Raising a lower bound a few operators at a time: two C–O π bonds of methylglyoxal

Methylglyoxal (C₃H₄O₂, SMILES CC(=O)C=O, with its heavy atoms numbered from the left). Bond lengths in Å: C2–O3, C4–O5 1.20. We keep 4 electrons in 4 atom-centred combinations of RHF/6-31G orbitals, and freeze the other 34. They are 1 = p(C2), 2 = p(O3), 3 = p(C4), 4 = p(O5).

Let a_p and b_p remove an up and a down electron from orbital p, and E_pq = a_p†a_q + b_p†b_q. Then H = Σ h_pq E_pq + ½ Σ (pq|rs) (E_pq E_rs − δ_qr E_ps) is defined by these rounded integrals, with h_pq = h_qp and (pq|rs) = (qp|rs) = (rs|pq). Any others are set to zero. That can drop small repulsion integrals, apart from their mean field, which we add to h. With that and the rounding, this H is only a model of the active space. Energies are in millihartree.
h11 = −1228, h22 = −1402, h33 = −1269, h44 = −1410, h12 = −170, h13 = −96, h14 = 10, h23 = 10, h24 = −4, h34 = −161
(11|11) = 647, (11|22) = 370, (11|33) = 305, (11|44) = 208, (22|22) = 814, (22|33) = 212, (22|44) = 150, (33|33) = 645, (33|44) = 371, (44|44) = 823
(12|12) = 5, (13|13) = 3, (34|34) = 5
(11|12) = −9, (11|13) = −7, (11|14) = 3, (11|34) = −4, (22|12) = −16, (22|13) = −3, (22|24) = 3, (22|34) = −3, (33|12) = −3, (33|13) = −6, (33|23) = 2, (33|34) = −8, (44|12) = −2, (44|13) = −4, (44|14) = 2, (44|24) = 3, (44|34) = −18

E₀ is the lowest energy of this finite-basis H for N↑ = 2 up and N↓ = 2 down electrons. Write u_p = a_p†a_p and d_p = b_p†b_p for the occupations. ⟨H⟩ is linear in the moments, the expectation values of normal-ordered products, which make up the reduced density matrices (RDMs). As H is real, we can take the state to be real, so that a product and its adjoint have the same moment. We also average every state over exchanging up and down, so that ⟨d1⟩ = ⟨u1⟩ and so on. Minimizing ⟨H⟩ over all values of the moments that meet a chosen set of necessary conditions is a semidefinite program, and gives a lower bound (the variational 2-RDM method, or bootstrap).

The N-representability conditions that we impose are:
- Sum rules: ⟨(N↑ − 2)X⟩ = ⟨(N↓ − 2)X⟩ = 0, where X is 1, a_p†a_q or b_p†b_q.
- Products of occupations have the moments of some probability distribution over determinants. Any other moment has the box bounds ±0.5.
- The square O†O has ⟨O†O⟩ ≥ 0 for every real combination O of the operators in a chosen basis, so that their moment matrix ⟨A†B⟩ is positive semidefinite. It has a block for each way of changing N↑ and N↓, up to exchanging them: a†a (with b†b and 1), a†b, aa, ba, a†a†, a†b†, a and a†. Complete blocks give the P (pair), Q (hole pair) and G (particle–hole) conditions.

This H is small enough to diagonalize, so we do that first. To make a trial state, we take the main kets of the exact lowest state, and optimize and round their amplitudes. This trial state, which we don't normalize, gives an upper bound. In its kets, pq creates the singlet pair a_p†b_q† + a_q†b_p†, and pp creates a_p†b_p†.
ψ = 200|22 34⟩ + 199|12 34⟩ + 188|12 44⟩ + 173|22 44⟩ + 90|22 33⟩ + 89|12 33⟩ + 88|11 34⟩ + 84|11 44⟩ − 40|24 33⟩ + 39|23 44⟩ + 37|11 33⟩ + 37|14 22⟩ − 36|11 24⟩ + 15|13 22⟩ + 15|13 44⟩ − 15|14 33⟩ − 14|13 24⟩ − 13|11 23⟩
Its energy is U ≈ −4215.684, and its correlation energy, counted from the determinant of its most occupied natural orbitals, is 70. The orbitals hold 0.76, 1.23, 0.80 and 1.21 electrons. By the gap we mean U minus the lower bound, and by a gain or loss a rise or fall of the lower bound. We also solve with complete blocks beforehand, and use that bound and E₀ to judge our progress and decide when to stop.

We start from an empty basis, and add 27 operators by a quick search that, after each solve, takes the candidate with the highest estimated gain per operator. That gives this basis:
Complete blocks: a
Block a†b: a1†b1, a1†b2, a1†b4, a2†b1, a2†b2, a4†b1
Block ba: all but b2a1, b4a1, b2a2, b4a2, b2a3 and b2a4
Block a†b†: a3†b1†, a3†b3†, a3†b4†, a4†b4†
Block a†: all but a4†
The bound is then −4278.1.

At each step we look for single operators or small groups that would rule out the current minimizer, and shortlist them, mainly by cheap estimates that use ψ. We try each candidate by solving again, and keep the one that raises the bound most per operator. Those that we show or work through are picked afterwards: the winner, and a sample that favours large gains and violations. Choices are made before rounding, and ties or very near ties are broken arbitrarily. Gains, losses and computed bounds follow from the rounded gaps, so a very small gain or loss shows as zero. Moments, matrix entries, weights and other diagnostics are each rounded from unrounded values, so they can disagree in the last digits, or show as zero when small. Numbers are computed in floating point unless they are called proved. Proved bounds are rounded outwards, and the windows between them come from the printed numbers, as do percentages. By the minimizer we mean the optimal moments, taken near their analytic centre if they aren't unique.

The dual solution is a certificate: it writes ⟨H⟩ as the bound plus nonnegative terms, such as weighted squares. A term's slack is its value in ψ, so the slacks add up to the gap and show where the bound, or ψ, falls short. In a tight certificate, an operator's square can therefore have a large weight only if the operator nearly annihilates ψ. A certificate's split into squares isn't unique, so squares that we quote in different places can come from different splits. If a square averages to −v at the minimizer, forcing it up to zero should raise the bound by about kv²/2, where k is its stiffness. A new operator often gains more than that, since it allows other squares too. One extra solve gives the stiffness of every square: 1/k = gᵀ(∇²Φ)⁻¹g, where g is the gradient of that average with respect to the independent moments, and Φ = −μ Σ log det is the interior-point solver's barrier, summed over the blocks and scalar inequalities, at the central path's point with μ = gap/200.

Step 1. The gap is 62.4. We try 34 candidates, and show 10.
Terms with most slack, taking at most one from each block: the square of a2† + 0.93 a1† + 0.47 a3† with weight 105 has 14; the square of a3 − a1 + 0.56 a2 − 0.51 a4 with weight 124 has 12; the square of a1†b2 − 0.75 a1†b1 + 0.14 a1†b4 − 0.13 a2†b1 + … with weight 274 has 6.
(a) The minimizer has ⟨d1a2†a3⟩ = 0.28 (0.01 in ψ; coefficient 0 in ⟨H⟩) and ⟨a1†a3⟩ = 0.24 (0.09 in ψ; coefficient −384 in ⟨H⟩, counting every term with this moment). For A = a1†b2, B = a1†b3 and C = a1†b1,
⟨A†A⟩ = ⟨u2⟩ − ⟨u1d2⟩ = 0.21
⟨A†B⟩ = ⟨a2†a3⟩ − ⟨d1a2†a3⟩ = −0.22, ⟨B†B⟩ = ⟨u3⟩ − ⟨u1d3⟩ = 0.12
⟨A†C⟩ = ⟨a1†a2⟩ − ⟨d1a1†a2⟩ = 0.28, ⟨B†C⟩ = ⟨a1†a3⟩ − ⟨d1a1†a3⟩ = 0.13, ⟨C†C⟩ = ⟨u1⟩ − ⟨u1d1⟩ = 0.39
So O = A + B − 0.7C has ⟨O†O⟩ = −0.49, against 0.22 in ψ.
Adding a1†b3 would give the enlarged matrix the lowest eigenvalue −0.25, whose eigenvector's square has stiffness 110, which suggests a gain of 3.4. It gains 5.2.
(b) The minimizer has ⟨u2a1†a3⟩ = −0.26 (0.04 in ψ; coefficient −12 in ⟨H⟩), ⟨u3a1†a2⟩ = 0.5 (0.17 in ψ; coefficient −12 in ⟨H⟩), ⟨a1†a3⟩ = 0.24 (0.09 in ψ; coefficient −384 in ⟨H⟩), ⟨u1⟩ = 0.44, ⟨u3⟩ = 0.41, ⟨u1u2⟩ = 0.06, ⟨u1u3⟩ = 0 and ⟨u2u3⟩ = 0.37. For O = b2†b3 − 0.6 b2†b1 + 0.5 b1†b3,
⟨O†O⟩ = [⟨u3⟩ − ⟨u2u3⟩] + 0.36[⟨u1⟩ − ⟨u1u2⟩] + 0.25[⟨u3⟩ − ⟨u1u3⟩] − 1.2[⟨a1†a3⟩ − ⟨u2a1†a3⟩] − ⟨u3a1†a2⟩ = 0.04 + 0.14 + 0.10 − 0.60 − 0.50 = −0.82, against 0.12 in ψ.
Adding b1†b3, b2†b1 and b2†b3 would give eigenvalue −0.52 and stiffness 58, so we expect 7.8. They gain 3.4.
(c) The minimizer has ⟨d1a2†a3⟩ = 0.28 (0.01 in ψ; coefficient 0 in ⟨H⟩), ⟨u1d2⟩ = 0.38 and ⟨u1d3⟩ = 0.29. For O = a2†b1 + 0.8 a3†b1,
⟨O†O⟩ = [⟨u1⟩ − ⟨u1d2⟩] + 0.64[⟨u1⟩ − ⟨u1d3⟩] − 1.6⟨d1a2†a3⟩ = 0.06 + 0.10 − 0.45 = −0.29, against 0.20 in ψ.
Adding a3†b1 would give eigenvalue −0.23 and stiffness 80, so we expect 2.1. It gains 3.1.
Gains from other candidates: a2†b4 → 0.9; a4†b3 → 0.2; a3a1 and a3a2 → 1.9; b4a1 → 0.0; b2a2 → 2.0; b4a2 → 1.3; a1†a4† and a2†a4† → 1.9.
We keep a1†b3, which moves an electron from p(C4) to p(C2) and flips its spin. The operator a1†b3 − 0.8 a1†b4 takes an electron from the antibonding combination of p(C4) and p(O5), φ3 − 0.8φ4 (where φ_p is orbital p), which holds only 0.05 down electrons. So its square averages to only 0.056 in ψ, against 0.24 for a1†b3 alone. The new certificate has a1†b3 in the square of a1†b3 − 0.91 a1†b1 − 0.53 a1†b4 + 0.5 a1†b2 + …, with weight 128, and its cross terms with a1†b3 supply −135 of the coefficient −644 of ⟨a3†a4⟩ in ⟨H⟩.

Step 2. The gap is 57.2. We try 34 candidates, and show 10.
(a) The minimizer has ⟨a2†b3†b4a4⟩ = 0.22 (−0.02 in ψ; coefficient 0 in ⟨H⟩) and ⟨d3a1†a2⟩ = −0.01 (0.18 in ψ; coefficient −12 in ⟨H⟩). For A = a3†b2†, B = a3†b1† and C = a4†b4†,
⟨A†A⟩ = 1 − ⟨u2⟩ − ⟨u3⟩ + ⟨u2d3⟩ = 0.27
⟨A†B⟩ = −⟨a1†a2⟩ + ⟨d3a1†a2⟩ = −0.43, ⟨B†B⟩ = 1 − ⟨u1⟩ − ⟨u3⟩ + ⟨u1d3⟩ = 0.33
⟨A†C⟩ = ⟨a2†b3†b4a4⟩ = 0.22, ⟨B†C⟩ = ⟨a1†b3†b4a4⟩ = 0.02, ⟨C†C⟩ = 1 − 2⟨u4⟩ + ⟨u4d4⟩ = 0.06
So O = A + 0.8B − 0.8C has ⟨O†O⟩ = −0.55, against 0.12 in ψ.
Adding a3†b2† would give eigenvalue −0.36 and stiffness 69, so we expect 4.5. It gains 10.1.
(b) The minimizer has ⟨a1†b2†b3a2⟩ = 0.15 (0.02 in ψ; coefficient 0 in ⟨H⟩), ⟨a1†b1†b3a2⟩ = 0.09 (0.04 in ψ; coefficient 0 in ⟨H⟩), ⟨u1d2⟩ = 0.38 (0.32 in ψ), ⟨u1⟩ = 0.43, ⟨u2⟩ = 0.601, ⟨u1d3⟩ = 0.16, ⟨u2d2⟩ = 0.20 and ⟨d2a1†a2⟩ = 0.289. For O = a1†b2 + 0.8 a2†b2 + 0.6 a3†b1,
⟨O†O⟩ = [⟨u2⟩ − ⟨u1d2⟩] + 0.64[⟨u2⟩ − ⟨u2d2⟩] + 0.36[⟨u1⟩ − ⟨u1d3⟩] − 1.6⟨d2a1†a2⟩ − 1.2⟨a1†b1†b3a2⟩ − 0.96⟨a1†b2†b3a2⟩ = 0.221 + 0.257 + 0.097 − 0.462 − 0.108 − 0.144 = −0.139, against 0.043 in ψ.
Adding a3†b1 would give eigenvalue −0.11 and stiffness 340, so we expect 2.1. It gains 8.5.
(c) The minimizer has ⟨u4a1†a3⟩ = 0.5 (0.05 in ψ; coefficient −16 in ⟨H⟩), ⟨u1u4⟩ = 0.26 and ⟨u3u4⟩ = 0.02. For O = a4a3 − 0.8 a4a1,
⟨O†O⟩ = ⟨u3u4⟩ + 0.64⟨u1u4⟩ − 1.6⟨u4a1†a3⟩ = 0.02 + 0.17 − 0.80 = −0.61, against 0.086 in ψ.
Adding a4a1 and a4a3 would give eigenvalue −0.37 and stiffness 55, so we expect 3.8. They gain 1.7.
Gains from other candidates: a4†b4 → 1.2; a3a1, a4a1 and a4a3 → 3.0; b2a1 → 0.2; b2a4 → 0.8; a1†a2† and a2†a3† → 1.7; a1†b2† → 1.0; a4†b1† → 3.1.
We keep a3†b2†, which puts a pair into p(O3) and p(C4). The operator a3†b2† + 0.8 a3†b1† puts an electron into the bonding combination of p(O3) and p(C2), φ2 + 0.8φ1, which already holds 0.95 down electrons. So its square averages to only 0.045 in ψ, against 0.23 for a3†b2† alone. The new certificate has a3†b2† in the square of a3†b1† + 0.95 a3†b3† + 0.85 a3†b2† + 0.08 a3†b4† + …, with weight 51, and its cross terms with a3†b2† supply −7.0 of the coefficient −16 of ⟨a2†a4⟩ in ⟨H⟩.

Step 3. The gap is 47.1. We try 34 candidates, and show 12.
(a) The minimizer has ⟨a1†b2†b3a2⟩ = 0.13 (0.02 in ψ; coefficient 0 in ⟨H⟩), ⟨a1†b1†b3a2⟩ = 0.079 (0.04 in ψ; coefficient 0 in ⟨H⟩), ⟨u1d2⟩ = 0.37 (0.32 in ψ), ⟨u1⟩ = 0.43, ⟨u2⟩ = 0.602, ⟨u1d3⟩ = 0.17, ⟨u2d2⟩ = 0.20 and ⟨d2a1†a2⟩ = 0.293. For O = a1†b2 + 0.8 a2†b2 + 0.6 a3†b1,
⟨O†O⟩ = [⟨u2⟩ − ⟨u1d2⟩] + 0.64[⟨u2⟩ − ⟨u2d2⟩] + 0.36[⟨u1⟩ − ⟨u1d3⟩] − 1.6⟨d2a1†a2⟩ − 1.2⟨a1†b1†b3a2⟩ − 0.96⟨a1†b2†b3a2⟩ = 0.232 + 0.257 + 0.094 − 0.469 − 0.095 − 0.125 = −0.106, against 0.043 in ψ.
Adding a3†b1 would give eigenvalue −0.094 and stiffness 190, so we expect 0.8. It gains 4.5.
(b) The minimizer has ⟨d2a1†a4⟩ = −0.150 (−0.01 in ψ; coefficient 0 in ⟨H⟩), ⟨u4⟩ = 0.58, ⟨u1d4⟩ = 0.26, ⟨u2d4⟩ = 0.39, ⟨a1†a4⟩ = 0.014, ⟨d4a1†a2⟩ = 0.24 and ⟨a1†b1†b4a2⟩ = 0.02. For O = a2†b1 − a2†b4 − 0.5 a1†b4,
⟨O†O⟩ = [⟨u1⟩ − ⟨u1d2⟩] + [⟨u4⟩ − ⟨u2d4⟩] + 0.25[⟨u4⟩ − ⟨u1d4⟩] − 2[⟨a1†a4⟩ − ⟨d2a1†a4⟩] + ⟨a1†b1†b4a2⟩ − ⟨d4a1†a2⟩ = 0.06 + 0.19 + 0.08 − 0.33 + 0.02 − 0.24 = −0.22, against 0.089 in ψ.
Adding a2†b4 would give eigenvalue −0.15 and stiffness 10, so we expect 0.1. It gains 4.3.
(c) The minimizer has ⟨u4a1†a2⟩ = −0.08 (0.27 in ψ; coefficient −8 in ⟨H⟩), ⟨u1u4⟩ = 0.28, ⟨u2u4⟩ = 0.26 and ⟨a1†a2⟩ = 0.42. For O = a2†a4† + 0.8 a1†a4†,
⟨O†O⟩ = [1 − ⟨u2⟩ − ⟨u4⟩ + ⟨u2u4⟩] + 0.64[1 − ⟨u1⟩ − ⟨u4⟩ + ⟨u1u4⟩] + 1.6[⟨u4a1†a2⟩ − ⟨a1†a2⟩] = 0.08 + 0.17 − 0.80 = −0.55, against 0.024 in ψ.
Adding a1†a4† and a2†a4† would give eigenvalue −0.33 and stiffness 80, so we expect 4.4. They gain 1.4.
Gains from other candidates: a1†a3 and a2†a3 → 1.2; a2†b3 → 1.7; a3a1 and a4a1 → 1.4; a3a1, a4a1 and a4a3 → 3.0; a3a1 and a3a2 → 1.4; b4a1 → 0.0; b2a4 → 0.0; a1†b4† → 1.1; a4†b1† → 4.3.
We keep a3†b1, which moves an electron from p(C2) to p(C4) and flips its spin. The new certificate has a3†b1 in the square of a1†b2 − 0.45 a1†b1 + 0.44 a2†b2 + 0.28 a3†b1 + 0.03 a4†b1 + …, with weight 140, and its cross terms with a3†b1 supply −2.7 of the coefficient −16 of ⟨d1a3†a4⟩ in ⟨H⟩.

Step 4. The gap is 42.6. We try 32 candidates.
Slack in each block or other part of the certificate, leaving out any that rounds to zero: box bounds 4.5, determinants 12.3, a†b 9.0, ba 6.6, a†b† 3.4, a† 6.8.
Terms with most slack: the square of a2† + 0.86 a1† + 0.4 a3† with weight 67 has 7; the square of a1†b3 − 0.85 a1†b1 − 0.63 a2†b2 − 0.53 a1†b4 + … with weight 55 has 4.1.
The off-diagonal moments that lower the minimizer's energy most, relative to ψ, are ⟨a1†a3⟩ = 0.19 (0.09 in ψ; coefficient −384 in ⟨H⟩), ⟨u4a1†a3⟩ = 0.5 (0.05 in ψ; coefficient −16 in ⟨H⟩) and ⟨u1a3†a4⟩ = 0.5 (0.16 in ψ; coefficient −16 in ⟨H⟩).
As a check, we then solve for each operator not yet in block a†b, with these gains: a2†b3 → 2.2; a2†b4 → 4.7; a3†b2 → 0.5; a3†b3 → 1.0; a3†b4 → 0.4; a4†b2 → 3.4; a4†b3 → 0.3; a4†b4 → 1.7.
And for each not yet in block ba: b2a1 → 0.1; b4a1 → 0.0; b2a2 → 0.5; b4a2 → 2.1; b2a3 → 0.0; b2a4 → 0.0.
And for each not yet in block a†b†: a1†b1† → 1.1; a1†b2† → 0.5; a1†b3† → 0.1; a1†b4† → 1.3; a2†b1† → 0.4; a2†b2† → 0.0; a2†b3† → 1.8; a2†b4† → 0.0; a4†b1† → 4.1; a4†b2† → 0.0; a4†b3† → 3.1.
And for each not yet in block a†: a4† → 0.1.
The best of these is also the best of our candidates. We keep a2†b4, which moves an electron from p(O5) to p(O3) and flips its spin. The operator a2†b4 + 0.8 a1†b4 puts an electron into the bonding combination of p(O3) and p(C2), φ2 + 0.8φ1, which already holds 0.95 up electrons. So its square averages to only 0.045 in ψ, against 0.22 for a2†b4 alone. The new certificate has a2†b4 in the square of a2†b4 + 0.66 a1†b4 − 0.6 a2†b1 − 0.07 a3†b1 + …, with weight 51.

Step 5. The gap is 37.9. We try 30 candidates, and show 6.
add | lowest eigenvector of the enlarged matrix | eigenvalue −v | eigenvector's square in ψ | k | kv²/2 | gain
a3a1, a3a2 | 0.8 a3a1 − 0.6 a3a2 | −0.34 | 0.015 | 97 | 5.6 | 1.4
b2a1 | 0.6 b1a2 − 0.6 b2a1 + 0.3 b1a3 − 0.3 b3a1 + … | −0.080 | 0.026 | 1600 | 5.1 | 6.5
a1†a2†, a2†a3†, a2†a4† | 0.6 a2†a3† − 0.6 a1†a2† + 0.5 a2†a4† | −0.55 | 0.013 | 8.0 | 1.2 | 3.1
a1†a4†, a2†a4† | 0.8 a2†a4† + 0.6 a1†a4† | −0.34 | 0.015 | 97 | 5.6 | 1.4
a1†b4† | 0.7 a4†b4† + 0.6 a3†b4† + 0.3 a1†b4† + 0.2 a3†b3† + … | −0.016 | 0.016 | 4200 | 0.5 | 1.9
a2†b2† | 0.7 a2†b2† + 0.4 a3†b2† + 0.4 a3†b1† + 0.3 a3†b3† + … | −0.0082 | 0.041 | 1.8 | <0.1 | 0.0
We keep b2a1, which takes a pair from p(C2) and p(O3). To see why b2a1 and b1a2 go together, note that b2a1|12 34⟩ = b1a2|12 34⟩. So this ket of ψ is annihilated by b2a1 − b1a2. Its square averages to 0.016 in ψ, against 0.32 for b2a1 alone. The new certificate has b2a1 in the square of b2a1 − 0.91 b1a1 − 0.66 b1a2 + 0.37 b3a2 + …, with weight 94.

Step 6. The gap is 31.4. We try 31 candidates, and show 8.
(a) The minimizer has ⟨u4a1†a2⟩ = −0.07 (0.27 in ψ; coefficient −8 in ⟨H⟩), ⟨u1⟩ = 0.42, ⟨u2⟩ = 0.61, ⟨u4⟩ = 0.58, ⟨u1u4⟩ = 0.28, ⟨u2u4⟩ = 0.27 and ⟨a1†a2⟩ = 0.43. For O = a2†a4† + 0.8 a1†a4†,
⟨O†O⟩ = [1 − ⟨u2⟩ − ⟨u4⟩ + ⟨u2u4⟩] + 0.64[1 − ⟨u1⟩ − ⟨u4⟩ + ⟨u1u4⟩] + 1.6[⟨u4a1†a2⟩ − ⟨a1†a2⟩] = 0.08 + 0.18 − 0.80 = −0.54, against 0.024 in ψ.
Adding a1†a4† and a2†a4† would give eigenvalue −0.33 and stiffness 110, so we expect 6.0. They gain 1.4.
(b) The minimizer has ⟨a1†b3†b4a2⟩ = 0 (0.19 in ψ; coefficient 0 in ⟨H⟩), ⟨d2a3†a4⟩ = 0.219 (0.27 in ψ; coefficient −12 in ⟨H⟩), ⟨u3⟩ = 0.39, ⟨u1d4⟩ = 0.26, ⟨u2d3⟩ = 0.26, ⟨u2d4⟩ = 0.39, ⟨a3†a4⟩ = 0.391 and ⟨d4a1†a2⟩ = 0.23. For O = a2†b4 − 0.8 a2†b3 + 0.6 a1†b4,
⟨O†O⟩ = [⟨u4⟩ − ⟨u2d4⟩] + 0.64[⟨u3⟩ − ⟨u2d3⟩] + 0.36[⟨u4⟩ − ⟨u1d4⟩] − 1.6[⟨a3†a4⟩ − ⟨d2a3†a4⟩] − 1.2⟨d4a1†a2⟩ + 0.96⟨a1†b3†b4a2⟩ = 0.190 + 0.083 + 0.115 − 0.275 − 0.276 + 0.000 = −0.163, against 0.056 in ψ.
Adding a2†b3 would give eigenvalue −0.14 and stiffness 3.7, so we expect less than 0.1. It gains 3.1.
(c) The minimizer has ⟨u2a1†a3⟩ = −0.33 (0.04 in ψ; coefficient −12 in ⟨H⟩) and ⟨u2a3†a4⟩ = −0.11 (0.27 in ψ; coefficient −12 in ⟨H⟩). For A = a2†a3†, B = a1†a2† and C = a2†a4†,
⟨A†A⟩ = 1 − ⟨u2⟩ − ⟨u3⟩ + ⟨u2u3⟩ = 0.28
⟨A†B⟩ = ⟨a1†a3⟩ − ⟨u2a1†a3⟩ = 0.5, ⟨B†B⟩ = 1 − ⟨u1⟩ − ⟨u2⟩ + ⟨u1u2⟩ = 0.04
⟨A†C⟩ = −⟨a3†a4⟩ + ⟨u2a3†a4⟩ = −0.5, ⟨B†C⟩ = ⟨a1†a4⟩ − ⟨u2a1†a4⟩ = 0.00, ⟨C†C⟩ = 1 − ⟨u2⟩ − ⟨u4⟩ + ⟨u2u4⟩ = 0.08
So O = A − 0.9B + 0.8C has ⟨O†O⟩ = −1.3, against 0.03 in ψ.
Adding a1†a2†, a2†a3† and a2†a4† would give eigenvalue −0.55 and stiffness 7.0, so we expect 1.1. They gain 3.0.
Gains from other candidates: b2†b1, b2†b3 and d3 → 2.3; a3†b2 → 0.2; a4†b2 → 2.4; a3a1 and a3a2 → 1.4; b4a2 → 0.3.
We keep a2†b3, which moves an electron from p(C4) to p(O3) and flips its spin. The operator a2†b3 + 0.8 a1†b3 puts an electron into the bonding combination of p(O3) and p(C2), φ2 + 0.8φ1, which already holds 0.95 up electrons. So its square averages to only 0.031 in ψ, against 0.16 for a2†b3 alone. The new certificate has a2†b3 in the square of a2†b3 + 0.96 a1†b3 + 0.17 a2†b1 + 0.05 a2†b4 + …, with weight 70, and its cross terms with a2†b3 supply −6.9 of the coefficient −12 of ⟨d2a3†a4⟩ in ⟨H⟩.

Step 7. The gap is 28.27. We try 29 candidates, and show 13.
Slack by part: box bounds 4.5, determinants 8.2, a†b 8.2, ba 4.8, a†b† 2.6.
Terms with most slack: the square of a2†b3 + 0.9 a1†b3 + 0.46 a2†b4 + 0.38 a1†b4 + … with weight 50 has 3.9; the square of b1a2 − 0.93 b4a4 + 0.78 b3a3 − 0.78 b2a1 + … with weight 88 has 3.1.
(a) The minimizer has ⟨u2a1†a3⟩ = −0.33 (0.04 in ψ; coefficient −12 in ⟨H⟩), ⟨u3a1†a2⟩ = 0.5 (0.17 in ψ; coefficient −12 in ⟨H⟩), ⟨u1⟩ = 0.41, ⟨u3⟩ = 0.40, ⟨u1u2⟩ = 0.05, ⟨u1u3⟩ = 0.06, ⟨u2u3⟩ = 0.32 and ⟨a1†a3⟩ = 0.17. For O = b2†b3 + 0.6 b1†b3 − 0.6 b2†b1,
⟨O†O⟩ = [⟨u3⟩ − ⟨u2u3⟩] + 0.36[⟨u3⟩ − ⟨u1u3⟩] + 0.36[⟨u1⟩ − ⟨u1u2⟩] − 1.2⟨u3a1†a2⟩ − 1.2[⟨a1†a3⟩ − ⟨u2a1†a3⟩] = 0.08 + 0.12 + 0.13 − 0.60 − 0.60 = −0.87, against 0.11 in ψ.
Adding b1†b3, b2†b1 and b2†b3 would give eigenvalue −0.51 and stiffness 110, so we expect 14. They gain 3.04.
(b) The minimizer has ⟨d2a1†a3⟩ = 0.142 (0.06 in ψ; coefficient −12 in ⟨H⟩), ⟨u1d2⟩ = 0.354 (0.319 in ψ), ⟨d2a2†a3⟩ = 0.054 (0.02 in ψ; coefficient 0 in ⟨H⟩), ⟨u2⟩ = 0.620, ⟨u2d2⟩ = 0.241, ⟨u2d3⟩ = 0.24 and ⟨d2a1†a2⟩ = 0.295. For O = a1†b2 + 0.8 a2†b2 + 0.5 a3†b2,
⟨O†O⟩ = [⟨u2⟩ − ⟨u1d2⟩] + 0.64[⟨u2⟩ − ⟨u2d2⟩] + 0.25[⟨u2⟩ − ⟨u2d3⟩] − 1.6⟨d2a1†a2⟩ − ⟨d2a1†a3⟩ − 0.8⟨d2a2†a3⟩ = 0.266 + 0.243 + 0.095 − 0.472 − 0.142 − 0.043 = −0.053, against 0.042 in ψ.
Adding a3†b2 would give eigenvalue −0.042 and stiffness 35, so we expect 0.03. It gains 3.58.
(c) The minimizer has ⟨u1a3†a4⟩ = 0.5 (0.16 in ψ; coefficient −16 in ⟨H⟩) and ⟨u1u4⟩ = 0.30. For O = a3a1 − 0.8 a4a1,
⟨O†O⟩ = ⟨u1u3⟩ + 0.64⟨u1u4⟩ − 1.6⟨u1a3†a4⟩ = 0.06 + 0.19 − 0.80 = −0.55, against 0.026 in ψ.
Adding a3a1 and a4a1 would give eigenvalue −0.34 and stiffness 120, so we expect 6.9. They gain 1.48.
Gains from other candidates: a3†b3 → 2.17; a4†b2 → 1.70; a3a1, a4a1 and a4a3 → 3.13; a3a1 and a3a2 → 1.46; b4a2 → 0.23; b2a3 → 0.34; a2†a3† and a2†a4† → 1.48; a2†b2† → 0.00; a2†b4† → 0.00; a4†b3† → 1.78.
We keep a3†b2, which moves an electron from p(O3) to p(C4) and flips its spin. The new certificate has a3†b2 in the square of a1†b2 + 0.64 a2†b1 − 0.47 a1†b1 + 0.22 a3†b2 + 0.03 a3†b1 + …, with weight 214, and its cross terms with a3†b2 supply −2.5 of the coefficient −12 of ⟨d3a1†a2⟩ in ⟨H⟩.

Step 8. The gap is 24.69. We try 28 candidates, and show 8.
(a) The minimizer has ⟨u4d4⟩ = 0.239 (0.270 in ψ) and ⟨d4a3†a4⟩ = 0.264 (0.294 in ψ; coefficient −72 in ⟨H⟩). For A = a4†b4†, B = a3†b4† and C = a1†b3†,
⟨A†A⟩ = 1 − 2⟨u4⟩ + ⟨u4d4⟩ = 0.0691
⟨A†B⟩ = −⟨a3†a4⟩ + ⟨d4a3†a4⟩ = −0.1484, ⟨B†B⟩ = 1 − ⟨u3⟩ − ⟨u4⟩ + ⟨u3d4⟩ = 0.326
⟨A†C⟩ = ⟨a1†b3†b4a4⟩ = 0.022, ⟨B†C⟩ = ⟨a1†b3†b4a3⟩ = 0.076, ⟨C†C⟩ = 1 − ⟨u1⟩ − ⟨u3⟩ + ⟨u1d3⟩ = 0.39
So O = A + 0.5B − 0.1C has ⟨O†O⟩ = −0.0059, against 0.0022 in ψ.
Adding a1†b3† would give eigenvalue −0.0080 and stiffness 17000, so we expect 0.54. It gains 1.02.
(b) The minimizer has ⟨a1†b2†b1a4⟩ = 0.07 (0.01 in ψ; coefficient 0 in ⟨H⟩) and ⟨a1†b2†b1a3⟩ = 0.09 (0.04 in ψ; coefficient 0 in ⟨H⟩). For A = a2†b1, B = a4†b2, C = a1†b1 and D = a3†b2,
⟨A†A⟩ = ⟨u1⟩ − ⟨u1d2⟩ = 0.066
⟨A†B⟩ = −⟨a1†b4†b2a2⟩ = 0.002, ⟨B†B⟩ = ⟨u2⟩ − ⟨u2d4⟩ = 0.20
⟨A†C⟩ = −⟨d1a1†a2⟩ = −0.140, ⟨B†C⟩ = −⟨a1†b2†b1a4⟩ = −0.071, ⟨C†C⟩ = ⟨u1⟩ − ⟨u1d1⟩ = 0.33
⟨A†D⟩ = −⟨a1†b3†b2a2⟩ = −0.013, ⟨B†D⟩ = −⟨d2a3†a4⟩ = −0.255, ⟨C†D⟩ = −⟨a1†b2†b1a3⟩ = −0.086, ⟨D†D⟩ = ⟨u2⟩ − ⟨u2d3⟩ = 0.40
So O = A + 0.9B + 0.7C + 0.7D has ⟨O†O⟩ = −0.12, against 0.044 in ψ.
Adding a4†b2 would give eigenvalue −0.078 and stiffness 110, so we expect 0.33. It gains 3.73.
Gains from other candidates: a3†a1, a4†a1 and u4 → 2.12; a3a1 and a4a1 → 1.56; a3a1, a4a1 and a4a3 → 3.24; b2a3 → 0.00; a2†a3† and a2†a4† → 1.56; a4†b3† → 1.90.
We keep a4†b2, which moves an electron from p(O3) to p(O5) and flips its spin. The operator a4†b2 − 1.3 a4†b1 takes an electron from the antibonding combination of p(O3) and p(C2), φ2 − 1.3φ1, which holds only 0.04 down electrons. So its square averages to only 0.040 in ψ, against 0.24 for a4†b2 alone. The new certificate has a4†b2 in the square of a1†b1 + 0.9 a4†b2 − 0.78 a4†b1 + 0.74 a2†b1 + …, with weight 25.

Step 9. The gap is 20.96. We try 26 candidates, and show 10.
(a) The minimizer has ⟨u2a1†a3⟩ = −0.37 (0.04 in ψ; coefficient −12 in ⟨H⟩), ⟨u3a1†a2⟩ = 0.5 (0.17 in ψ; coefficient −12 in ⟨H⟩), ⟨u1⟩ = 0.39, ⟨u3⟩ = 0.40, ⟨u1u2⟩ = 0.03, ⟨u1u3⟩ = 0.04, ⟨u2u3⟩ = 0.34 and ⟨a1†a3⟩ = 0.13. For O = a2†a3 + 0.6 a1†a3 − 0.6 a2†a1,
⟨O†O⟩ = [⟨u3⟩ − ⟨u2u3⟩] + 0.36[⟨u3⟩ − ⟨u1u3⟩] + 0.36[⟨u1⟩ − ⟨u1u2⟩] − 1.2⟨u3a1†a2⟩ − 1.2[⟨a1†a3⟩ − ⟨u2a1†a3⟩] = 0.06 + 0.13 + 0.13 − 0.60 − 0.60 = −0.88, against 0.11 in ψ.
Adding a1†a3, a2†a1 and a2†a3 would give eigenvalue −0.52 and stiffness 140, so we expect 19. They gain 3.17.
(b) The minimizer has ⟨d4a3†a4⟩ = 0.265 (0.294 in ψ; coefficient −72 in ⟨H⟩) and ⟨u4d4⟩ = 0.244 (0.270 in ψ). For A = a4†b4†, B = a3†b3†, C = a3†b4† and D = a4†b3†,
⟨A†A⟩ = 1 − 2⟨u4⟩ + ⟨u4d4⟩ = 0.069
⟨A†B⟩ = ⟨a3†b3†b4a4⟩ = 0.119, ⟨B†B⟩ = 1 − 2⟨u3⟩ + ⟨u3d3⟩ = 0.278
⟨A†C⟩ = −⟨a3†a4⟩ + ⟨d4a3†a4⟩ = −0.148, ⟨B†C⟩ = −⟨a3†a4⟩ + ⟨d3a3†a4⟩ = −0.278, ⟨C†C⟩ = 1 − ⟨u3⟩ − ⟨u4⟩ + ⟨u3d4⟩ = 0.327
⟨A†D⟩ = −⟨a3†a4⟩ + ⟨d4a3†a4⟩ = −0.148, ⟨B†D⟩ = −⟨a3†a4⟩ + ⟨d3a3†a4⟩ = −0.278, ⟨C†D⟩ = ⟨a3†b4†b3a4⟩ = 0.274, ⟨D†D⟩ = 1 − ⟨u3⟩ − ⟨u4⟩ + ⟨u3d4⟩ = 0.327
So O = A + 0.4B + 0.4C + 0.4D has ⟨O†O⟩ = −0.014, against 0.0008 in ψ.
Adding a4†b3† would give eigenvalue −0.010 and stiffness 22000, so we expect 1.1. It gains 1.68.
Gains from other candidates: a3a1 and a4a1 → 1.53; a3a1, a4a1 and a4a3 → 3.24; b4a1 → 0.07; b2a4 → 0.17; a2†a3† and a2†a4† → 1.53; a1†b4† → 0.29; a2†b4† → 0.07; a4†b1† → 0.14.
We keep a4†b3†, which puts a pair into p(C4) and p(O5). Note that a4†b4†|12 33⟩ = −a4†b3†|12 34⟩. These kets have amplitudes 89 and 199 in ψ, so they cancel in a4†b4† + 0.45 a4†b3†. Its square averages to 0.0013 in ψ, against 0.063 for a4†b4† alone. The new certificate has a4†b3† in the square of a4†b4† + 0.36 a3†b4† + 0.24 a4†b3† + 0.16 a3†b3† + …, with weight 323, and its cross terms with a4†b3† supply −181 of the coefficient −644 of ⟨a3†a4⟩ in ⟨H⟩.

Step 10. The gap is 19.28. We try 26 candidates, and show 7.
Terms with most slack: 32⟨u2u4d2d4⟩ has 2.3; the square of a1†b2 − 0.75 a1†b1 + 0.22 a2†b1 + 0.18 a3†b2 + … with weight 337 has 2.1; 4.0(0.5 − ⟨u4a1†a3⟩) has 1.8.
Off the diagonal, the energy is lowered most by ⟨a1†a3⟩ = 0.13 (0.09 in ψ; coefficient −384 in ⟨H⟩), ⟨u4a1†a3⟩ = 0.5 (0.05 in ψ; coefficient −16 in ⟨H⟩), ⟨u1a3†a4⟩ = 0.5 (0.16 in ψ; coefficient −16 in ⟨H⟩) and ⟨u3a1†a2⟩ = 0.5 (0.17 in ψ; coefficient −12 in ⟨H⟩).
add | eigenvector | −v | in ψ | k | kv²/2 | gain
a3†b3 | 0.6 a2†b1 + 0.3 a2†b3 + 0.3 a1†b3 + 0.3 a3†b3 + … | −0.017 | 0.020 | 47 | 0.01 | 0.34
a3†b4 | 0.5 a2†b4 + 0.4 a1†b4 + 0.4 a1†b2 + 0.4 a3†b4 + … | −0.029 | 0.030 | 40 | 0.02 | 0.52
a3a1, a4a1 | 0.8 a3a1 − 0.6 a4a1 | −0.34 | 0.016 | 180 | 10 | 1.55
a3a1, a4a1, a4a3 | 0.6 a4a1 − 0.6 a4a3 − 0.5 a3a1 | −0.56 | 0.012 | 4.0 | 0.63 | 3.26
a3a1, a3a2 | 0.8 a3a1 − 0.6 a3a2 | −0.33 | 0.014 | 180 | 10 | 1.54
b2a2 | 0.7 b2a2 − 0.4 b1a2 + 0.4 b3a2 − 0.3 b2a1 + … | −0.012 | 0.0052 | 3700 | 0.27 | 0.63
a2†a3†, a2†a4† | 0.8 a2†a4† + 0.6 a2†a3† | −0.34 | 0.016 | 180 | 10 | 1.55
We keep a3a1, a4a1 and a4a3.

Step 11. The gap is 16.02. We try 29 candidates, and show 8.
Slack by part: box bounds 1.3, determinants 7.8, a†b 4.2, aa 0.3, ba 1.5, a†b† 0.9.
add | eigenvector | −v | in ψ | k | kv²/2 | gain
a1†a3, a2†a3 | 0.8 a2†a3 + 0.6 a1†a3 | −0.31 | 0.023 | 220 | 11 | 1.41
b1†b3, b2†b3 | 0.8 b2†b3 + 0.6 b1†b3 | −0.31 | 0.023 | 220 | 11 | 1.41
b4†b1, b4†b2 | 0.8 b4†b1 − 0.6 b4†b2 | −0.31 | 0.022 | 210 | 10 | 1.37
a3†b4 | 0.5 a2†b4 + 0.4 a1†b4 + 0.4 a1†b2 + 0.4 a3†b4 + … | −0.032 | 0.031 | 34 | 0.02 | 0.58
a4†b4 | 0.6 a2†b3 + 0.5 a1†b3 − 0.4 a2†b4 + 0.2 a4†b4 + … | −0.011 | 0.020 | 9.3 | <0.01 | 0.02
a3a2 | 0.8 a3a1 − 0.6 a3a2 − 0.1 a4a1 + 0.05 a4a3 | −0.34 | 0.015 | 20 | 1.2 | 1.51
b2a2 | 0.7 b2a2 − 0.4 b1a2 + 0.4 b3a2 − 0.3 b2a1 + … | −0.012 | 0.0051 | 3700 | 0.27 | 0.66
a1†a4†, a2†a4† | 0.8 a2†a4† + 0.6 a1†a4† | −0.33 | 0.014 | 220 | 12 | 1.51
We keep a3a2, which takes a pair from p(O3) and p(C4).

Step 12. The gap is 14.51. We try 26 candidates, and show 7.
Gains from some candidates: a3†b4 and a4†b4 → 1.17; a2a1 → 0.02; a4a2 → 0.25; b2a2 → 0.67; b2a3 → 0.02; a1†a3† and a2†a3† → 0.23; a1†b4† → 0.40.
A larger group can help where its members can't. So when progress is slow, we may also add many of a block's operators at once, and repeatedly drop those that the certificate needs least. Of the groups along the way that are small enough for one step (never over 14) and keep over 15% of the gain that the pruning starts with, we take the one that gains most per operator. Blocks that are hardly violated or lack fewer than four operators are left out. A dash means that the operators added gain too little to be worth pruning, or that pruning left no such group.
block | lowest eigenvalue if complete | missing operators | gain from all | group left by pruning | its gain | per operator
a†a | −0.23 | 33 | 13.57 | 1, a1†a4, a2†a1, a3†a1, u3, u4, b1†b3, b2†b1, d2, b3†b2, d3, b3†b4, b4†b3, d4 | 6.38 | 0.46
a†b | −0.090 | 4 | 1.39 | – | – | –
ba | −0.052 | 5 | 1.07 | – | – | –
a†a† | −0.10 | 6 | 0.61 | – | – | –
a†b† | −0.076 | 10 | 3.44 | a1†b2†, a2†b2† | 2.98 | 1.49
We keep a1†b2† and a2†b2†.

In tables, O combines the new operators, and perhaps some already in the basis, so that its square has a negative average at the minimizer.

Steps 13 to 15, showing only what we keep:
step | gap | add | O | ⟨O†O⟩ | in ψ | gain
13 | 11.53 | a2a1 | a2a1 − 0.8 a3a1 + 0.4 a3a2 | −0.071 | 0.040 | 1.29
14 | 10.24 | a4a2 | a4a2 − 0.8 a4a1 | −0.13 | 0.081 | 1.10
15 | 9.14 | b2a2 | b1a2 − b2a2 + 0.9 b3a3 − 0.4 b3a1 − 0.4 b3a4 | −0.031 | 0.0023 | 0.69

Step 16. The gap is 8.45. We try 22 candidates, and show 4.
Slack by part: determinants 4.0, a†b 0.9, aa 2.3, ba 0.7, a†b† 0.6.
Terms with most slack: 22⟨u2u4d2d4⟩ has 1.6; the square of a3a1 − 0.39 a2a1 − 0.3 a3a2 − 0.29 a4a1 + … with weight 44 has 1.4.
Off the diagonal, the energy is lowered most by ⟨a1†a3⟩ = 0.108 (0.090 in ψ; coefficient −384 in ⟨H⟩) and ⟨d4a1†a3⟩ = 0.076 (0.059 in ψ; coefficient −16 in ⟨H⟩).
Gains from some candidates: a3†b3 and a4†b3 → 0.20; a3†b4 → 0.00; a1†b1† → 0.11; a1†b4† → 0.34.
We again try pruning whole blocks.
block | lowest eigenvalue if complete | missing operators | gain from all | group left by pruning | its gain | per operator
a†a | −0.095 | 33 | 7.62 | 1, a1†a3, u2, a3†a1, u3, a3†a4, a4†a3, u4, d3, d4 | 5.05 | 0.51
a†b | −0.071 | 4 | 0.53 | – | – | –
ba | −0.036 | 4 | 0.22 | – | – | –
a†b† | −0.077 | 8 | 1.24 | a1†b1†, a1†b3†, a1†b4† | 1.08 | 0.36
We keep the constant, a1†a3, u2, a3†a1, u3, a3†a4, a4†a3, u4, d3 and d4.

With 28 operators added, the bound is −4219.08 and the gap is 3.40. We stop here to keep the program small.

To judge what completing one block would gain, we can add up kv²/2 over the negative eigenvectors that it would have at the last minimizer:
block | lowest eigenvalue | Σ kv²/2 | gain
a†a | −0.067 | 0.01 | 2.57
a†b | −0.051 | <0.01 | 0.66
ba | −0.030 | <0.01 | 0.20
a†a† | 0 | 0 | 0.00
a†b† | −0.055 | <0.01 | 0.80
Completing every block, which gives all of P, Q and G, would leave a gap of 0.359. Adding the T1 and T2 conditions as well, ⟨O†O + OO†⟩ ≥ 0 for every cubic O, would leave 0.020.

To see which of the first 15 choices still matter, we take each out of the final basis in turn:
operators | gain when added | loss if removed now
a1†b3 | 5.2 | 0.70
a3†b2† | 10.1 | 1.28
a3†b1 | 4.5 | 0.21
a2†b4 | 4.7 | 0.27
b2a1 | 6.5 | 0.13
a2†b3 | 3.1 | 0.29
a3†b2 | 3.58 | 2.69
a4†b2 | 3.73 | 0.58
a4†b3† | 1.68 | 0.38
a3a1, a4a1, a4a3 | 3.26 | 2.66
a3a2 | 1.51 | 1.41
a1†b2†, a2†b2† | 2.98 | 7.86
a2a1 | 1.29 | 0.15
a4a2 | 1.10 | 0.03
b2a2 | 0.69 | 1.40

The sum-of-squares certificate for the conditions that we chose, rounded to rational numbers and verified in exact arithmetic, proves E₀ ≥ −4219.09. These are some of its main squares:
weight | operator | slack
594 | u4 + 0.56 u3 + 0.39 d4 − 1.11 + … | 0.71
493 | a2†b2† + 0.44 a1†b2† + 0.07 a3†b2† + … | 0.04
265 | a1†b2 + 0.54 a2†b2 − 0.42 a1†b1 + 0.19 a3†b2 + … | 0.15
250 | u3 + 0.6 a4†a3 − 0.32 a3†a4 − 0.5 + … | 0.95
169 | b1a2 − 0.78 b2a2 − 0.24 b2a1 − 0.11 b3a2 + … | 0.09
126 | b4a4 − 0.92 b3a4 + 0.22 b1a4 + 0.13 b2a1 + … | 0.08

With the trial state, we have proved −4219.09 ≤ E₀ ≤ −4215.68, a window of 3.41, or 4.9% of ψ's correlation energy. Our earlier diagonalization gave E₀ ≈ −4215.70, so the lower bound is off by 3.39 and the upper by 0.02.